Saturation field of competing exchange on the triangular kagome lattice with the short diagonals of its dodecagons, J = (0.8, 0.5, −1, 0.6)

Spins 1/2 sit on the infinite triangular kagome lattice with the short diagonals of its dodecagons. Its 2D cell has nine sites (A1 to A3, B1 to B6), and B1(0,−1) is B1 shifted by (0,−1) cells. Each cell's 30 bonds form four symmetry classes:
class 1, J₁ = 0.8: A1–B1(0,−1), A1–B3(1,−1), A1–B4, A1–B6, A2–B1, A2–B2, A2–B4, A2–B5, A3–B2, A3–B3, A3–B5(−1,0), A3–B6 (making a connected net)
class 2, J₂ = 0.5: B1–B3(1,0), B1–B5, B2–B4, B2–B6, B3–B5(−1,0), B4–B6 (making triangles)
class 3, J₃ = −1: A1–A2, A1–A2(0,−1), A1–A3, A1–A3(1,−1), A2–A3, A2–A3(1,0) (short diagonals, making a connected net)
class 4, J₄ = 0.6: B1–B2, B1–B6(0,1), B2–B3, B3–B4(−1,1), B4–B5, B5–B6(1,0) (short diagonals, making hexagons)
H = Σ J Sᵢ·Sⱼ − h Σ Sᶻᵢ counts each bond once, with ħ = 1. Bound h*, the least h at which the fully polarized state is a ground state.

Bounds are rounded outwards (lower ones down, upper ones up), and a tiny safety margin can shift even round values. Gaps come from the printed bounds.

Let p₁, p₂, p₃, p₄ average the singlet projector Π = 1/4 − S·S by class, and n average ν = 1/2 − Sᶻ. A cell's energy exceeds the polarized state's by −9.6 p₁ − 3p₂ + 6p₃ − 3.6 p₄ + 9hn. Since 0 ≤ Πᵢⱼ ≤ νᵢ + νⱼ, and the antiferromagnetic couplings sum to 3.2 at A1 and 3.8 at B1, h* ≤ 3.8.

Give a magnon, or one flipped spin, the amplitudes u = 0, −1, −1, −4, 6, −4, −4, 6, −4 on A1, A2, A3, B1, B2, B3, B4, B5, B6, changing sign with each step along the second axis. A bond's Π is then (Δu)²/2, and by class Σ(Δu)² is 4 × 3² + 4 × 4² + 4 × 7² = 296, 4 × 10² = 400, 4 × 1² = 4 and 2 × 8² + 4 × 10² = 528. So h* ≥ (0.8 × 296 + 0.5 × 400 − 4 + 0.6 × 528)/(2 × 138) = 937/345 > 2.715.

This optimized state lies below the polarized one for h under its entry, by interval arithmetic.
state | h* ≥
one magnon, with Bloch phases (120°, −120°) per cell | 2.749
A search for compact bound states of two, three or four magnons found none that beats one magnon.

Spread the coefficients of −9.6 p₁ − 3p₂ + 6p₃ − 3.6 p₄ + 9hn over a cluster to make an operator W, perhaps with added terms whose weights cancel over equivalent places. If W ≥ 0, then summing its symmetry copies shows that no state lies below the polarized one, so h* ≤ h. Here is one of 12 clusters tried with tuned weights, the best trade-off of bound and simplicity in its size range:
I, B1 with four of its six neighbours and two further sites: B1, B5, B3(1,0), A2, A1(0,1), B4, B4(0,1)
The table has the best h at which a search by Newton's method certified each, to 0.001, with the number of free weights in brackets.
cluster | sites | equal weights | tuned weights | added pair terms | added three-site terms | gap relative to 2.749 | seconds
I | 7 | 3.035 | 2.751 (5) | 2.751 (11) | 2.751 (19) | 0.073% | 1

At h = 2.76, number the sites of I from 1 to 7 and share out these weights evenly:
Π, class 1, total −9.6: 0 over 1–4, 1–5; −4.8 over 2–4, 3–5; −4.8 over 4–6, 5–7
Π, class 2, total −3: −2 over 1–2, 1–3; −1 over 2–3
Π, class 3, total 6: 6 over 4–5
Π, class 4, total −3.6: −3.6 over 2–6, 3–7
ν, A sites, total 8.28: 8.28 over 4, 5
ν, B sites, total 16.56: 1.5 over 1; 9 over 2, 3; 6.06 over 6, 7
With 1 to 6 flipped spins, W's lowest levels are 0.0059, 0.16, 0.99, 4.7, 9.2, 16, and no other sector of flipped spins goes below the least of them. Interval Cholesky factorization proves W ≥ 0.0059 outside the polarized state, where it vanishes, so h* ≤ 2.76. The table's 2.751 comes from a separate certificate at that h, with the weights tuned to seven decimals.

The best upper bound is the table's entry for I with tuned weights, whose certificate isn't printed. So 2.749 ≤ h* ≤ 2.751. The two sides are only 0.002 apart.